Carrying a lower bound's operators from one geometry to the next: 6 electrons in 5 orbitals of triplet 2-azetidinone with its O–C2 bond stretched to 1.90 Å

Triplet 2-azetidinone (C₃H₅NO, SMILES O=C1CCN1, with its heavy atoms numbered from the left), with its O–C2 bond stretched from 1.26 to 1.90 Å. We keep 6 electrons in 5 localized ROHF/6-31G orbitals of the triplet, and freeze the other 32. Filled in the mean field: 1 = σ(O–C2), 2 = p(O). Half filled: 3 = p′(O), 4 = sp(C2). Empty: 5 = σ*(O–C2).

Let a_p and b_p remove an up and a down electron from orbital p, and E_pq = a_p†a_q + b_p†b_q. Then H = Σ h_pq E_pq + ½ Σ (pq|rs) (E_pq E_rs − δ_qr E_ps) is defined by these rounded integrals, with h_pq = h_qp and (pq|rs) = (qp|rs) = (rs|pq). Any others are set to zero. That can drop small repulsion integrals, apart from their mean field, which we add to h. With that and the rounding, this H is only a model of the active space. Energies are in millihartree.
h11 = −3177, h22 = −3289, h33 = −3338, h44 = −2057, h55 = −2334, h12 = −4, h13 = 7, h14 = 273, h15 = −441, h24 = 129, h25 = 69, h34 = 2, h35 = −4, h45 = 347
(11|11) = 601, (11|22) = 556, (11|33) = 565, (11|44) = 400, (11|55) = 509, (22|22) = 760, (22|33) = 703, (22|44) = 301, (22|55) = 425, (33|33) = 802, (33|44) = 298, (33|55) = 428, (44|44) = 552, (44|55) = 464, (55|55) = 548
(12|12) = 32, (13|13) = 31, (14|14) = 59, (15|15) = 143, (23|23) = 39, (24|24) = 14, (25|25) = 17, (34|34) = 5, (35|35) = 15, (45|45) = 52
(11|13) = −2, (11|14) = −47, (11|15) = 60, (11|24) = −20, (11|25) = −9, (11|45) = −77, (22|13) = −2, (22|14) = −100, (22|15) = 160, (22|24) = −58, (22|25) = −28, (22|35) = 2, (22|45) = −90, (33|13) = −2, (33|14) = −105, (33|15) = 169, (33|24) = −52, (33|25) = −26, (33|35) = 2, (33|45) = −95, (44|12) = 9, (44|14) = 68, (44|15) = −72, (44|24) = 23, (44|25) = 10, (44|45) = 17, (55|12) = −7, (55|15) = −37, (55|24) = 3, (55|25) = 2, (55|45) = −17
(12|14) = 3, (12|24) = −10, (12|25) = 18, (12|45) = −5, (13|34) = −11, (13|35) = 20, (14|15) = −73, (14|24) = 20, (14|25) = 5, (14|45) = 17, (15|24) = −29, (15|25) = −16, (15|45) = −40, (23|34) = −5, (23|35) = −2, (24|25) = −2, (24|45) = 14, (25|45) = 7, (34|35) = −7

E₀ is the lowest energy of this finite-basis H for 6 electrons with total spin 1. ⟨H⟩ is linear in the moments γ_pq = ⟨E_pq⟩ and Γ(pq|rs) = ⟨E_pq E_rs⟩ − δ_qr γ_ps, the spin-free one- and two-electron reduced density matrices (RDMs). As H is real, we can take the state to be real, with γ_pq = γ_qp and Γ(pq|rs) = Γ(rs|pq) = Γ(qp|sr). Minimizing ⟨H⟩ over all values of the moments that meet a chosen set of necessary conditions is a semidefinite program, and gives a lower bound (the variational 2-RDM method, or bootstrap).

Our operators are the excitations E_pq, the triplet excitations M_pq = √6 b_p†a_q, the singlet pairs S_pq = b_q a_p + b_p a_q, the triplet pairs T_pq = √6 a_q a_p, the hole pairs S† and T†, and c_p = √2 a_p and c†. The square roots only clear fractions. Averaging a state over all directions of its spin leaves γ and Γ unchanged, so we always do so, for trial states too. Then γ and Γ determine the averages of our operators' products. Normal ordering gives
⟨M_pq†M_rs⟩ = 3δ_pr γ_qs − Γ(qp|rs) − 2Γ(qs|rp)
⟨S_pq†S_rs⟩ = Γ(pr|qs) + Γ(ps|qr)

The N-representability conditions that we impose are:
- Sum rules, two for the number of electrons and one for the total spin: Σ γ_pp = 6, Σ_r Γ(pq|rr) = 5γ_pq and Σ Γ(pq|qp) = −10.
- Box bounds: 0 ≤ γ_pp ≤ 2, 0 ≤ Γ(pp|qq) ≤ 4, and any other γ is within ±1 and Γ within ±2.
- ⟨A†A⟩ ≥ 0 for each single operator A above.
- The square O†O has ⟨O†O⟩ ≥ 0 for every real combination O of the operators in a chosen basis, so that their moment matrix ⟨A†B⟩ is positive semidefinite. It has a block for each type of operator, and the constant 1 counts as type E. Complete blocks give the P (S, T), Q (S†, T†) and G (E, M) conditions.

This H is small enough to diagonalize, so we do that first. To make a trial state, we take the main kets of the exact lowest state, and optimize and round their amplitudes. This trial state, which we don't normalize, gives an upper bound. In its kets, pq creates the singlet pair a_p†b_q† + a_q†b_p†, pp creates a_p†b_p†, and a lone p creates a_p†.
ψ = 50|11 22 3 4⟩ − 7|22 55 3 4⟩ + 4|22 35 1 4⟩ − 4|22 44 3 5⟩ + 3|11 44 2 3⟩ + 3|22 55 1 3⟩ − 2|11 24 3 5⟩ + 2|15 44 2 3⟩ − |24 55 1 3⟩ + |44 55 2 3⟩
Its energy is U ≈ −10753.902, and its correlation energy, counted from its first ket, is 36. The orbitals hold 1.93, 1.99, 1.00, 1.01 and 0.07 electrons. By the gap we mean U minus the lower bound, and by a gain or loss a rise or fall of the lower bound. We also solve with complete blocks beforehand, and use that bound and E₀ to judge our progress and decide when to stop.

We start from 21 operators, and add 12 by a quick search that, after each solve, takes the candidate with the highest estimated gain per operator. That gives this basis:
Block E: all but E13, E22, E23, E31, E32, E33, E34, E35, E42, E43, E52 and E53
Block M: M11, M15, M33, M45, M51, M55
Block S: S11, S15, S33, S55
Block S†: S11†, S15†, S55†
Block T: T15
Block T†: T15†
Block c: c1, c5
Block c†: c1†, c5†
The bound is then −11310.

At each step we look for single operators or small groups that would rule out the current minimizer, and shortlist them, mainly by cheap estimates that use ψ. We try each candidate by solving again, and keep the one that raises the bound most per operator. Those that we show or work through are picked afterwards: the winner, and a sample that favours large gains and violations. Choices are made before rounding, and ties or very near ties are broken arbitrarily. Gains, losses and computed bounds follow from the rounded gaps, so a very small gain or loss shows as zero. Moments, matrix entries, weights and other diagnostics are each rounded from unrounded values, so they can disagree in the last digits, or show as zero when small. Numbers are computed in floating point unless they are called proved. Proved bounds are rounded outwards, and the windows between them come from the printed numbers, as do percentages. By the minimizer we mean the optimal moments, taken near their analytic centre if they aren't unique.

The dual solution is a certificate: it writes ⟨H⟩ as the bound plus nonnegative terms, such as weighted squares. A term's slack is its value in ψ, so the slacks add up to the gap and show where the bound, or ψ, falls short. In a tight certificate, an operator's square can therefore have a large weight only if the operator nearly annihilates ψ. A certificate's split into squares isn't unique, so squares that we quote in different places can come from different splits. In tables, O combines the new operators, and perhaps some already in the basis, so that its square has a negative average at the minimizer.

Step 1. The gap is 556. We try 50 candidates, and show 6.
The off-diagonal moments that lower the minimizer's energy most, relative to ψ, are Γ(15|22) = −1.77 (−0.12 in ψ; coefficient 320 in ⟨H⟩, counting every term with this moment), Γ(14|33) = 2 (0.01 in ψ; coefficient −210 in ⟨H⟩), Γ(33|45) = 1.99 (−0.02 in ψ; coefficient −190 in ⟨H⟩) and Γ(22|24) = 1.67 (0.05 in ψ; coefficient −116 in ⟨H⟩).
add | O | ⟨O†O⟩ | in ψ | gain
E42 | E25 − 0.9 E42 | −3.0 | 0.81 | 65
M13 | M13 + 0.9 M33 | −10 | 2.5 | 6
M14 | M14 + 0.9 M33 | −10 | 2.6 | 62
M42 | M33 + 0.9 M42 | −1.7 | 5.3 | 8
S22 | S22 + S55 | −7.9 | 4.1 | 112
T13† | T15† − 0.9 T13† | −1.4 | 0.12 | 0
We keep S22, which takes a singlet pair from p(O). The new certificate has S22 in the square of S33 + 0.83 S22 + 0.79 S15 + 0.67 S11 + …, with weight 12, and its cross terms with S22 supply all of the coefficient 39 of Γ(23|23) in ⟨H⟩.

Step 2. The gap is 444. We try 52 candidates, and show 10.
(a) The minimizer has Γ(13|34) = 2 (0.00 in ψ; coefficient −22 in ⟨H⟩) and Γ(14|33) = 2 (0.01 in ψ; coefficient −210 in ⟨H⟩). For A = M14 and B = M33,
⟨A†A⟩ = 3γ44 − 2Γ(11|44) − Γ(14|41) = 0
⟨A†B⟩ = −2Γ(13|34) − Γ(14|33) = −6, ⟨B†B⟩ = 3γ33 − 3Γ(33|33) = 1.29
So O = A + 0.9B has ⟨O†O⟩ = −10, against 2.6 in ψ.
Adding M14 would constrain Γ(13|34) and Γ(14|33), whose box-bound terms have slack 44 + 20 = 64. It gains 63.
(b) The minimizer has Γ(23|53) = 2 (0.00 in ψ; coefficient −4 in ⟨H⟩), Γ(23|43) = 2 (0.00 in ψ; coefficient −10 in ⟨H⟩), Γ(22|45) = −2 (−0.03 in ψ; coefficient −180 in ⟨H⟩), Γ(22|44) = 1.24, Γ(22|55) = 0.37, Γ(24|42) = −0.53, Γ(24|52) = 0.22, Γ(25|52) = −0.04 and Γ(33|33) = 1.14. For O = S25 − S33 + 0.9 S24,
⟨O†O⟩ = [Γ(22|55) + Γ(25|52)] + 2Γ(33|33) + 0.81[Γ(22|44) + Γ(24|42)] − 4Γ(23|53) + 1.8[Γ(22|45) + Γ(24|52)] − 3.6Γ(23|43) = 0.33 + 2.28 + 0.58 − 8.00 − 3.20 − 7.20 = −15.21, against 0.9 in ψ.
Adding S24 and S25 would constrain Γ(23|43), Γ(23|53) and Γ(22|45), whose box-bound terms have slack 20 + 8 + 6 = 34. They gain 53, and separately they gain 34 and 15.
Gains from other candidates: E13 → 19; E22 → 54; E33 → 54; E42 → 61; M13 → 6; M35 → 11; S14 → 42; T13† → 0.
We keep M14, which moves an electron from sp(C2) to σ(O–C2) and flips its spin. Since M14 puts an electron into the nearly full σ(O–C2), it nearly annihilates ψ, and its square averages to only 0.13 there. The new certificate has M14 in the square of M14 − 0.85 M15 + 0.46 M33 + 0.35 M45 + …, with weight 12, and its cross terms with M14 supply all of the coefficient −22 of Γ(13|34) in ⟨H⟩.

Steps 3 to 25, showing only what we keep:
step | gap | add | O | ⟨O†O⟩ | in ψ | gain
3 | 381 | E42 | E25 − 0.9 E42 | −2.9 | 0.81 | 61
4 | 320 | E22 | E22 − 0.8 E24 − 0.7 E25 + 0.7 E45 | −6.8 | 3.7 | 43
5 | 277.3 | S14 | S14 − 0.9 S33 | −4.5 | 1.0 | 41.4
6 | 235.9 | S45 | S45 − 0.8 S33 | −4.9 | 0.04 | 29.4
7 | 206.5 | S44 | S44 + 0.8 S33 | −4.8 | 0.05 | 21.4
8 | 185.1 | S24 | S24 − 0.8 S33 | −4.6 | 1.0 | 20.8
9 | 164.3 | E35 | E35 − 0.7 E44 + 0.6 E22 | −5.1 | 0.30 | 19.2
10 | 145.1 | E13 | E13 + 0.8 E44 − 0.6 E11 | −5.9 | 0.22 | 18.4
11 | 126.7 | M24 | M24 + M33 | −5.6 | 2.9 | 15.9
12 | 110.8 | E31 | E13 + 0.8 E31 | −1.3 | 0.65 | 14.0
13 | 96.8 | S22†, S33† | S22† + S33† | −3.2 | 0 | 24.8
14 | 72.0 | M25 | M25 + 0.8 M33 | −5.2 | 2.0 | 11.8
15 | 60.2 | E34 | E13 − E34 | −1.0 | 0.05 | 10.0
16 | 50.2 | E23 | E35 − 0.9 E23 | −3.3 | 0.05 | 8.6
17 | 41.6 | E43 | E43 − 0.9 E23 | −0.83 | 0.011 | 6.3
18 | 35.3 | S44† | S22† + S44† | −0.49 | 0.014 | 3.4
19 | 31.9 | E52 | E15 − 0.5 E12 + 0.5 E14 − 0.2 E41 − 0.2 E52 + 0.1 E51 | −0.041 | 0.15 | 2.2
20 | 29.65 | M41 | M15 + 0.8 M25 + 0.3 M41 − 0.1 M51 | −0.15 | 0.15 | 2.06
21 | 27.59 | S12† | S12† + S44† | −0.51 | 0.011 | 1.55
22 | 26.04 | S14† | S44† + 0.8 S14† | −0.13 | 0.002 | 2.30
23 | 23.74 | S45† | S12† + 0.5 S11† − 0.3 S45† | −0.081 | 0.046 | 1.90
24 | 21.84 | S24† | S22† − 0.8 S24† | −0.21 | 0.005 | 1.64
25 | 20.20 | E32 | E34 − 0.6 E32 | −0.29 | 0.32 | 2.33

With 26 operators added, the gap is 17.87. We stop here, and accept this gap against the 11.20 that complete blocks would leave. We try removing each operator in turn, and drop 14 that add little. We keep these, with a gap of 18.68:
Block E: all but E33 and E53
Block M: M14, M15, M25, M33, M41, M45, M51, M55
Block S: S44, S45, S55
Block S†: all but S13†, S23†, S25†, S34† and S35†

The sum-of-squares certificate for the conditions that we chose, rounded to rational numbers and verified in exact arithmetic, proves E₀ ≥ −10772.59. These are some of its main squares:
weight | operator | slack
258 | E44 + 0.75 E55 − 0.74 E15 − 2.12 + … | 4.9
58 | E15 + 0.25 E14 + 0.16 E24 − 0.57 + … | 1.0
56 | E11 + 0.88 E55 − 0.57 E45 − 2.19 + … | 0.6
45 | M15 + 0.29 M55 − 0.28 M14 − 0.19 M51 + … | 3.1
Since E15 puts an electron into the nearly full σ(O–C2), it nearly annihilates ψ, and its square averages to only 0.060 there.
The sum E11 + E55 counts the electrons in σ(O–C2) and σ*(O–C2) together, and that number fluctuates much less than its parts: its variance is 0.013 in ψ, against 0.11 for E11 alone.
To see why M15 and M51 go together, note that M15|22 55 3 4⟩ = −M51|11 22 3 4⟩. These kets have amplitudes −7 and 50 in ψ, so they cancel in M15 − 0.14 M51. Its square averages to 0.054 in ψ, against 0.16 for M15 alone.

With the trial state, we have proved −10772.59 ≤ E₀ ≤ −10753.90, a window of 18.69, or 52% of ψ's correlation energy. Our earlier diagonalization gave E₀ ≈ −10755.41, so the lower bound is off by 17.18 and the upper by 1.51.

The next geometry: 6 electrons in 5 orbitals of triplet 2-azetidinone with its O–C2 bond stretched to 2.20 Å. The orbitals are now 1 = sp(C2), 2 = p(O), 3 = p′(O), 4 = p′′(O), 5 = p(C2). We number each geometry's orbitals to match the last as well as we can, by their names, integrals and mean-field density, and carry each operator over by those numbers. H now has these integrals:
h11 = −2297, h22 = −3255, h33 = −3302, h44 = −3245, h55 = −1773, h12 = 21, h14 = −312, h15 = 108, h25 = 101, h35 = 9, h45 = −144
(11|11) = 636, (11|22) = 284, (11|33) = 283, (11|44) = 324, (11|55) = 522, (22|22) = 783, (22|33) = 722, (22|44) = 701, (22|55) = 248, (33|33) = 823, (33|44) = 718, (33|55) = 244, (44|44) = 775, (44|55) = 273, (55|55) = 574
(12|12) = 3, (13|13) = 2, (14|14) = 46, (15|15) = 75, (23|23) = 40, (24|24) = 38, (25|25) = 8, (34|34) = 40, (35|35) = 2, (45|45) = 13
(11|12) = −3, (11|14) = −76, (11|15) = −14, (11|24) = −4, (11|25) = 17, (11|45) = −15, (22|14) = 97, (22|15) = −23, (22|24) = 3, (22|25) = −48, (22|35) = −3, (22|45) = 56, (33|14) = 100, (33|15) = −21, (33|24) = 2, (33|25) = −44, (33|35) = −4, (33|45) = 58, (44|14) = 103, (44|15) = −18, (44|24) = 3, (44|25) = −39, (44|35) = −3, (44|45) = 62, (55|12) = −6, (55|14) = −61, (55|15) = −18, (55|24) = −7, (55|25) = 22, (55|45) = −19
(12|15) = 7, (12|24) = 9, (13|34) = 9, (14|15) = −11, (14|25) = −12, (14|45) = 19, (15|25) = −2, (15|45) = −16, (23|35) = −4, (24|25) = 3, (24|45) = −3, (25|45) = −6, (34|35) = 4

As before, we first diagonalize H, solve with complete blocks, and make a trial state:
ψ = 100|11 22 3 4⟩ − 12|22 55 3 4⟩ − 11|14 22 3 5⟩ − 6|15 22 3 4⟩ − 5|11 22 3 5⟩ + 5|25 44 1 3⟩ + 4|22 44 1 3⟩ + 3|22 55 1 3⟩ − 2|22 44 3 5⟩ − |11 35 2 4⟩
Its energy is U ≈ −10503.924, and its correlation energy, counted from its first ket, is 13.9. The orbitals hold 1.95, 2.00, 1.00, 1.00 and 0.05 electrons.

With the same 45 operators, the bound is −10513.70 and the gap is 9.78. This is what removing some of them would lose, for the last H and for this one:
operator | loss before | loss now
E11 | 163.2 | 699
E14 | 35.9 | 113.8
E22 | 7.90 | 16.73
E31 | 3.04 | 0.02
E34 | 5.50 | 2.07
E45 | 29.4 | 30.7
E55 | 498 | 721
M33 | 3.45 | 0.01
S44 | 4.14 | 0.01
S15† | 2.38 | 0.60

If a square averages to −v at the minimizer, forcing it up to zero should raise the bound by about kv²/2, where k is its stiffness. A new operator often gains more than that, since it allows other squares too. One extra solve gives the stiffness of every square: 1/k = gᵀ(∇²Φ)⁻¹g, where g is the gradient of that average with respect to the independent moments, and Φ = −μ Σ log det is the interior-point solver's barrier, summed over the blocks and scalar inequalities, at the central path's point with μ = gap/200. These estimates can be a poor guide, so we leave them out at steps where box bounds account for much of the gap.

Step 1. The gap is 9.78. We try 40 candidates, and show 11.
Terms with most slack, taking at most one from each block: the square of E11 + 0.98 E55 + 0.59 E25 − 1.89 + … with weight 67 has 1.8; the square of S11† − 0.71 S14† − 0.68 S15† − 0.4 S45† + … with weight 21 has 1.1; the square of M15 + 0.51 M14 + 0.5 M45 − 0.16 M25 + … with weight 17 has 1.1.
(a) The minimizer has Γ(11|55) = 0.14 (0.03 in ψ) and γ45 = −0.11 (−0.06 in ψ; coefficient −288 in ⟨H⟩). For A = M15, B = M14, C = M42 and D = M51,
⟨A†A⟩ = 3γ55 − 2Γ(11|55) − Γ(15|51) = 0.193
⟨A†B⟩ = 3γ45 − 2Γ(11|45) − Γ(14|51) = −0.040, ⟨B†B⟩ = 3γ44 − 2Γ(11|44) − Γ(14|41) = 0.08
⟨A†C⟩ = −2Γ(14|25) − Γ(15|24) = −0.464, ⟨B†C⟩ = −3Γ(14|24) = −0.05, ⟨C†C⟩ = 3γ22 − 2Γ(22|44) − Γ(24|42) = 2.68
⟨A†D⟩ = −3Γ(15|15) = 0.857, ⟨B†D⟩ = −3Γ(14|15) = 0.06, ⟨C†D⟩ = −2Γ(12|45) − Γ(15|42) = −0.08, ⟨D†D⟩ = 3γ11 − 2Γ(11|55) − Γ(15|51) = 5.54
So O = A + 0.5B + 0.2C − 0.2D has ⟨O†O⟩ = −0.042, against 0.15 in ψ.
Adding M42 would give the enlarged matrix the lowest eigenvalue −0.055, whose eigenvector's square has stiffness 430, which suggests a gain of 0.65. It gains 1.13.
(b) The minimizer has Γ(55|55) = 0.001 (0.029 in ψ), Γ(15|15) = −0.29 (−0.23 in ψ; coefficient 75 in ⟨H⟩) and Γ(11|11) = 1.88. For O = S55 + 0.1 S11,
⟨O†O⟩ = 2Γ(55|55) + 0.02Γ(11|11) + 0.4Γ(15|15) = 0.002 + 0.038 − 0.116 = −0.076, against 0.0051 in ψ.
Adding S11 would give eigenvalue −0.083 and stiffness 650, so we expect 2.2. It gains 1.42.
Gains from other candidates: M12, M23 and M35 → 0.96; M22 → 0.13; M35 → 0.01; S35 → 0.01; S13† → 0.09; S23† → 0.11; S25† → 0.61; S34† → 0.09; T14† and T45† → 0.47.
We keep S11, which takes a singlet pair from sp(C2). Note that S55|22 55 3 4⟩ = S11|11 22 3 4⟩. These kets have amplitudes −12 and 100 in ψ, so they cancel in S55 + 0.12 S11. Its square averages to 0.0036 in ψ, against 0.059 for S55 alone. The new certificate has S11 in the square of S55 + 0.15 S11 + 0.03 S45 + …, with weight 29, and its cross terms with S11 supply 18 of the coefficient 75 of Γ(15|15) in ⟨H⟩.

Step 2. The gap is 8.36. We try 38 candidates, and show 10.
add | lowest eigenvector of the enlarged matrix | eigenvalue −v | eigenvector's square in ψ | k | kv²/2 | gain
M11 | 0.7 M15 + 0.6 M45 − 0.3 M11 + 0.3 M14 + … | −0.0086 | 0.048 | 1300 | 0.05 | 0.10
M11, M42, M44 | 0.9 M15 − 0.3 M11 + 0.2 M45 − 0.2 M44 + … | −0.084 | 0.069 | 360 | 1.3 | 1.65
M42, M44 | 0.9 M15 + 0.2 M45 − 0.2 M44 + 0.1 M42 + … | −0.066 | 0.047 | 430 | 0.94 | 1.16
M54 | 0.7 M15 + 0.6 M45 + 0.1 M55 + 0.07 M54 + … | −0.0074 | 0.049 | 1300 | 0.04 | 0.08
S14 | 0.9 S55 − 0.4 S45 − 0.3 S14 + 0.1 S11 + … | −0.044 | 0.021 | 380 | 0.37 | 0.76
S13† | 0.7 S13† + 0.6 S24† + 0.2 S12† − 0.2 S22† + … | −0.070 | 0.0090 | 12 | 0.03 | 0.05
S23† | 0.7 S23† − 0.5 S33† + 0.5 S22† + 0.04 S24† + … | −0.30 | 0.003 | 1.5 | 0.07 | 0.05
S25† | 0.7 S33† + 0.4 S22† − 0.4 S25† − 0.3 S11† + … | −0.034 | 0.0059 | 150 | 0.09 | 0.39
S34† | 0.7 S34† + 0.6 S12† + 0.3 S22† + 0.2 S15† + … | −0.11 | 0.011 | 6.5 | 0.04 | 0.06
T14†, T45† | T14† + 0.1 T45† | −0.032 | 0.045 | 770 | 0.39 | 0.21
We keep S14, which takes a singlet pair from sp(C2) and p′′(O). The new certificate has S14 in the square of S55 − 0.2 S45 + 0.16 S11 − 0.14 S14 + …, with weight 38, and its cross terms with S14 supply −21 of the coefficient −32 of Γ(15|45) in ⟨H⟩.

Step 3. The gap is 7.60. We try 36 candidates, and show 9.
add | eigenvector | −v | in ψ | k | kv²/2 | gain
E53 | 0.7 E13 + 0.5 E43 − 0.4 E35 − 0.06 E53 + … | −0.0037 | 0.016 | 2300 | 0.02 | 0.05
M42 | 0.8 M15 + 0.4 M45 + 0.3 M14 + 0.1 M42 + … | −0.026 | 0.049 | 870 | 0.29 | 0.44
S12, S25 | 0.9 S55 + 0.4 S45 + 0.2 S25 + 0.2 S44 + … | −0.0084 | 0.017 | 800 | 0.03 | 0.06
S34 | S55 − 0.2 S34 + 0.2 S11 − 0.1 S45 + … | −0.0051 | 0.0066 | 98 | <0.01 | 0.00
S23† | 0.7 S23† − 0.5 S33† + 0.5 S22† + 0.03 S24† + … | −0.31 | 0.002 | 1.5 | 0.07 | 0.06
S25† | 0.6 S33† + 0.4 S22† − 0.4 S25† − 0.3 S11† + … | −0.037 | 0.0046 | 140 | 0.10 | 0.38
S34† | 0.7 S34† + 0.5 S12† + 0.4 S22† + 0.2 S15† + … | −0.11 | 0.010 | 6.4 | 0.04 | 0.06
S35† | 0.7 S33† − 0.6 S22† + 0.2 S24† − 0.1 S35† + … | −0.0084 | 0.011 | 190 | 0.01 | 0.03
T14†, T45† | T14† + 0.1 T45† | −0.014 | 0.045 | 410 | 0.04 | 0.02
We keep M42, which moves an electron from p(O) to p′′(O) and flips its spin. The new certificate has M42 in the square of M15 + 0.73 M45 + 0.37 M14 + 0.1 M42 + …, with weight 16, and its cross terms with M42 supply −6.4 of the coefficient −24 of Γ(14|25) in ⟨H⟩.

Step 4. The gap is 7.16. We try 39 candidates, and show 7.
Slack in each block or other part of the certificate, leaving out any that rounds to zero: single operators 1.1, E 3.8, M 1.0, S 0.3, S† 1.0.
add | eigenvector | −v | in ψ | k | kv²/2 | gain
E53 | 0.7 E13 + 0.5 E43 − 0.4 E35 − 0.07 E53 + … | −0.0043 | 0.019 | 1600 | 0.01 | 0.05
M13 | 0.7 M15 + 0.6 M45 − 0.2 M13 + 0.2 M14 + … | −0.016 | 0.043 | 65 | 0.01 | 0.03
M23, M35, M54 | 0.6 M35 − 0.6 M14 + 0.3 M23 − 0.2 M15 + … | −0.043 | 0.12 | 7.8 | 0.01 | 0.02
M44 | 0.9 M15 + 0.2 M45 − 0.2 M55 − 0.2 M44 + … | −0.032 | 0.035 | 610 | 0.31 | 0.60
S22 | S55 − 0.2 S45 + 0.2 S11 + 0.03 S22 + … | −0.0032 | 0.011 | 6900 | 0.04 | 0.07
S23† | 0.7 S23† − 0.5 S33† + 0.5 S22† + … | −0.33 | 0.003 | 1.6 | 0.09 | 0.07
S34† | 0.7 S34† + 0.6 S12† + 0.3 S22† + 0.2 S15† + … | −0.094 | 0.0092 | 7.0 | 0.03 | 0.07
We keep M44, which flips the spin in p′′(O).

Step 5. The gap is 6.56. We try 36 candidates, and show 8.
Terms with most slack: the square of E11 + 0.84 E55 + 0.83 E12 − 1.9 + … with weight 17 has 1.1; the square of M15 + 0.42 M45 − 0.13 M55 − 0.13 M44 + … with weight 23 has 0.7.
add | eigenvector | −v | in ψ | k | kv²/2 | gain
M11 | 0.7 M15 − 0.5 M11 − 0.4 M14 + 0.2 M45 + … | −0.020 | 0.093 | 140 | 0.03 | 0.16
M11, M12 | 0.6 M14 + 0.6 M11 − 0.4 M15 − 0.4 M12 + … | −0.043 | 0.12 | 49 | 0.05 | 0.17
M13 | 0.8 M15 + 0.5 M45 − 0.3 M13 − 0.1 M55 + … | −0.029 | 0.041 | 33 | 0.01 | 0.03
M22, M23, M35 | 0.6 M35 − 0.5 M14 + 0.5 M23 − 0.3 M22 + … | −0.10 | 0.11 | 3.2 | 0.02 | 0.05
S34 | 0.9 S55 − 0.2 S34 − 0.2 S45 + 0.1 S11 + … | −0.0080 | 0.0062 | 60 | <0.01 | 0.00
S25† | 0.6 S33† + 0.5 S22† − 0.5 S25† − 0.2 S11† + … | −0.052 | 0.0036 | 110 | 0.15 | 0.49
S34† | 0.7 S34† + 0.5 S22† + 0.5 S12† + 0.2 S15† + … | −0.16 | 0.008 | 4.4 | 0.06 | 0.10
T14†, T45† | T14† + 0.1 T45† | −0.017 | 0.043 | 300 | 0.04 | 0.02
We keep S25†, which puts a singlet pair into p(O) and p(C2). The new certificate has S25† in the square of S15† + 0.8 S22† + 0.57 S33† − 0.54 S11† − 0.25 S25† + …, with weight 18, and its cross terms with S25† supply 10 of the coefficient 14 of Γ(12|15) in ⟨H⟩.

With 5 operators added, the gap is 6.07. We stop here, and accept this gap against the 3.72 that complete blocks would leave. We try removing each operator in turn, and drop E31, M14, M25, M33 and S44, which add little. The gap is then 6.35.

The sum-of-squares certificate for the conditions that we chose, rounded to rational numbers and verified in exact arithmetic, proves E₀ ≥ −10510.28. These are some of its main squares:
weight | operator | slack
360 | E55 + 0.97 E11 − 0.37 E14 − 2.12 + … | 0.4
60 | E15 − 0.16 E45 + 0.15 E12 + 0.15 E51 + … | 0.3
26 | M15 + 0.43 M45 − 0.17 M55 − 0.12 M44 + … | 0.8
22 | S55 − 0.28 S45 − 0.17 S14 + 0.15 S11 | 0.2
The sum E11 + E55 counts the electrons in sp(C2) and p(C2) together, and that number fluctuates much less than its parts: its variance is 0.0054 in ψ, against 0.081 for E55 alone.

With the trial state, we have proved −10510.28 ≤ E₀ ≤ −10503.92, a window of 6.36, or 46% of ψ's correlation energy. Our earlier diagonalization gave E₀ ≈ −10504.42, so the lower bound is off by 5.86 and the upper by 0.50.

Here is a summary, with the gap that each H has if we give it the final basis, or complete blocks:
O–C2 in Å | gap at first | added | dropped | kept | gap then | with the final basis | with complete blocks
1.9 | 556 | 26 | 14 | 45 | 18.68 | 100.0 | 11.20
2.2 | 9.78 | 5 | 5 | 45 | 6.35 | 6.35 | 3.72